Frustrating spins 1/2 on a polyhedron of 8 triangles and 1 hexagon

All 8 sites have spin s = 1/2. H = Σ J Sᵢ·Sⱼ over 15 bonds:
J = 1 on 1–3, 2–3, 3–4, 3–8, 4–7, 5–7, 6–7, 7–8
J = x on 1–2, 1–4, 2–8, 3–7, 4–5, 5–6, 6–8
As x rises from 0, bound the first point x* at which the ground state's total spin changes.

Bounds are rounded outwards (lower ones down, upper ones up), and the intercepts and slopes of the states' lines are rounded up. Percentages come from the printed bounds.

Write H = A + xB. For x ≤ 0, Lieb–Mattis applies to the sublattices {1,2,4,5,6,8} and {3,7}, of spins 6×1/2 = 3 and 2×1/2 = 1, so S = 2. Let E be the lowest energy with S = 2, and F that of the other 4 sectors. Certified diagonalization (<0.1 s) gives, at x = 0:
S | multiplets | energy ≥ | slope ⟨B⟩ ≤
0 | 14 | −2.351 | 0.395
1 | 28 | −2.689 | 1.026
2 | 20 | −2.957 | 1.611
3 | 7 | −0.781 | 1.667
4 | 1 | 1.999 | 1.751

Split B into solvable pieces, with S(…) summing spins:
  0.5 S₁·S(2,4) ≥ −0.5×(1/2)×(1 + 1) = −0.5; likewise S₂·S(1,8), S₅·S(4,6) and S₆·S(5,8)
  0.5 S₄·S(1,5) ≥ −0.5×(1/2)×(1 + 1) = −0.5; likewise S₈·S(2,6)
  S₃·S₇ ≥ −(1/2)×(1/2 + 1) = −0.75
Pairs in several pieces get their full J: 2×0.5 = 1 on 1–2, 1–4 (and pairs equivalent by symmetry). So B ≥ −4×0.5 − 2×0.5 − 0.75 = −3.75. By Weyl, F ≥ −2.689 − 3.75x while E's state at x = 0 gives E ≤ −2.956 + 1.611x, so x* ≥ 0.267/5.361 ≥ 0.0498.

E and F are concave, so they lie above their chords and below their states' lines ⟨A⟩ + x⟨B⟩. The spin holds while one of E's lines is under F's chords, and has changed once one of F's lines is under E's chords. A coarse scan first finds the spin changed at x = 0.5, so start there.
x = 0.5: E ≥ −2.172 with line −2.931 + 1.52x, and F ≥ −2.713 (S = 0) with line −1.936 − 1.551x.
  −2.956 + 1.611x minus F's chord is −0.267 at 0 and 0.5625 at 0.5, so x* ≥ 0.5×0.267/0.8295 ≥ 0.16.
  −1.936 − 1.551x minus E's chord is 1.021 at 0 and −0.5395 at 0.5, so x* ≤ 0.5×1.021/1.5605 ≤ 0.33.
x = 0.2: E ≥ −2.638 with line −2.953 + 1.583x, and F ≥ −2.489 (S = 1) with line −2.682 + 0.971x.
  [0, 0.2] is safe: at worst, at 0.2, −2.636 < −2.489.
  −2.953 + 1.583x minus F's chord is −0.1474 at 0.2 and 0.5515 at 0.5, so x* ≥ 0.2 + 0.3×0.1474/0.6989 ≥ 0.263.
  −1.936 − 1.551x minus E's chord is 0.3918 at 0.2 and −0.5395 at 0.5, so x* ≤ 0.2 + 0.3×0.3918/0.9313 ≤ 0.327.
x = 0.35: E ≥ −2.402 with line −2.945 + 1.555x, and F ≥ −2.487 (S = 1) with line −2.365 − 0.346x.
  −2.945 + 1.555x minus F's chord is −0.145 at 0.2 and 0.08625 at 0.35, so x* ≥ 0.2 + 0.15×0.145/0.23125 ≥ 0.294.
  −2.365 − 0.346x minus E's chord is 0.2038 at 0.2 and −0.0841 at 0.35, so x* ≤ 0.2 + 0.15×0.2038/0.2879 ≤ 0.307.
x = 0.3: E ≥ −2.4798 with line −2.9491 + 1.5647x, and F ≥ −2.4702 (S = 1) with line −2.3781 − 0.3068x.
  [0.2, 0.3] is safe: at worst, at 0.3, −2.479 < −2.471.
  −2.9491 + 1.5647x minus F's chord is −0.00949 at 0.3 and 0.085545 at 0.35, so x* ≥ 0.3 + 0.05×0.00949/0.095035 ≥ 0.3049.
  −2.3781 − 0.3068x minus E's chord is 0.00966 at 0.3 and −0.08348 at 0.35, so x* ≤ 0.3 + 0.05×0.00966/0.09314 ≤ 0.3052.

So 0.3049 ≤ x* ≤ 0.3052. The width is 0.098% of the lower end, and Weyl's bound reached 16% of that end. To first order in x, S = 1 would cross at (−2.689 + 2.957)/(1.611 − 1.026) ≈ 0.458. Classical spins start to cant near 0.293. Further diagonalization finds a ground state with S = 1 at x = 0.306; S = 0 at x = 0.5, 1, 1.5, 2, 3, 5 and 10.